Randomly cut springs in a harmonic Lieb lattice: the zero-point energy

Atoms of mass 1 (A) and 2 (B) on the infinite Lieb lattice (A sites at the corners of squares and B sites on their edges) have one displacement x each. An A site (1/3 of all) has 4 neighbours, and a B site has 2 neighbours. A bond costs ½K(x_i − x_j)², with K = 1, and each site has a tether x². Independently, with probability 1/2, each bond is removed.
Bound the quantum ground-state energy per atom, e, with ħ = 1.

Bounds and ranges, including those in percent, are rounded outwards (lower ends down, upper ends up). Gaps and other percentages come from the printed bounds.

Let ξ = 1 or 0 be the factor on a bond's stiffness, so that ξ_k = ⟨ξᵏ⟩ = 1/2 for every k ≥ 1. With D the force-constant matrix in mass-weighted coordinates, e = ½ tr √D per atom. This is 0.866284 to 0.866285 if every ξ = 1, and 0.569035 to 0.569036 if every ξ = 0. It is jointly concave in the ξ's and, as a trace norm, jointly convex in their square roots. By Jensen's inequality, the uniform crystal with ξ = 1/2 gives e ≤ 0.7362, and that with ξ = 1/4 = ⟨√ξ⟩² gives e ≥ 0.6594. Raising one ξ lowers D^(−1/2), and with it the slope of e in any other, so e is also concave in the probability. Two pure domains thus give e ≥ 1/2 × 0.866284 + 1/2 × 0.569035 ≥ 0.7176.

At most μ₀ = 1 mode per atom can have ω > 0. The moments μ_k = tr Dᵏ per atom are sums over closed walks on the springs. Staying on one has the weight K(1/m_i + 1/m_j), and stepping to another at the same atom ±K/m (a tether is a spring with one end fixed). Using one bond j times brings a factor ξ_j:
μ₁ = 4/3 + 2ξ₁ = 7/3
μ₂ = 2 + (20/3)ξ₁ + 3ξ₂ + (13/3)ξ₁² = 95/12
μ₃ = 10/3 + 18ξ₁ + 15ξ₂ + 25ξ₁² + (9/2)ξ₃ + (39/2)ξ₁ξ₂ + 8ξ₁³ = 821/24
μ₄ = 6 + (136/3)ξ₁ + (158/3)ξ₂ + 98ξ₁² + 30ξ₃ + (430/3)ξ₁ξ₂ + 64ξ₁³ + (27/4)ξ₄ + 39ξ₁ξ₃ + (283/12)ξ₂² + 68ξ₁²ξ₂ + 8ξ₁⁴ = 7985/48

Now 2e sums ω over the modes, and μ_k sums ω²ᵏ. By Hölder's inequality, e ≤ ½√(μ₀μ₁) ≤ 0.7638 and e ≥ ½√(μ₁³/μ₂) ≥ 0.6333. Polynomials that are nonnegative for ω ≥ 0 and have no odd power beyond ω, summed over the modes, do better:
(ω − 1.5)²(ω − 2)²(ω² + 7ω + 15.25) = ω⁶ − 15.5ω⁴ + 140.3125ω² − 257.25ω + 137.25 ≥ 0, so 514.5e ≤ 137.25μ₀ + 140.3125μ₁ − 15.5μ₂ + μ₃, or e ≤ 0.7311.
ω(ω − 1.5)²(ω − 2.5)²(316ω³ + 2528ω² + 7201ω + 7680) = 316ω⁸ − 5597ω⁶ + 36387.25ω⁴ − 129135.9375ω² + 108000ω ≥ 0, so 216000e ≥ 129135.9375μ₁ − 36387.25μ₂ + 5597μ₃ − 316μ₄, or e ≥ 0.7043.

Such polynomials with n double roots need the moments up to μ_2n, and the best roots are Gauss nodes. The moments are exact, from an expansion in the fluctuations of ξ with the listed number of terms.
n | μ_2n/μ_(2n−1) | terms | e ≥ | e ≤ | gap/upper bound | seconds from n − 1 to n
2 | 4.86 | 115 | 0.7136 | 0.7282 | 2.0% | 0.003
3 | 5.35 | 547 | 0.72439 | 0.72661 | 0.31% | 0.005
4 | 5.62 | 2510 | 0.72591 | 0.72641 | 0.069% | 0.01
5 | 5.82 | 11146 | 0.726306 | 0.726377 | 0.0098% | 0.05
6 | 5.98 | 48622 | 0.726364 | 0.726373 | 0.0012% | 0.2
In all, 0.726364 ≤ e ≤ 0.726373.

The random mixture lies 1.212% to 1.215% above two pure domains. At other probabilities, with n = 8:
probability | μ₁ | μ₂ | e ≥ | e ≤ | excess over domains
0.1 | 47/15 | 14.21 | 0.839554 | 0.839555 | 0.357% to 0.359%
0.25 | 17/6 | 11.6875 | 0.798320 | 0.798321 | 0.801% to 0.802%
0.75 | 11/6 | 4.6875 | 0.650073 | 0.650074 | 1.045% to 1.046%
0.9 | 23/15 | 3.01 | 0.602045 | 0.602046 | 0.548% to 0.549%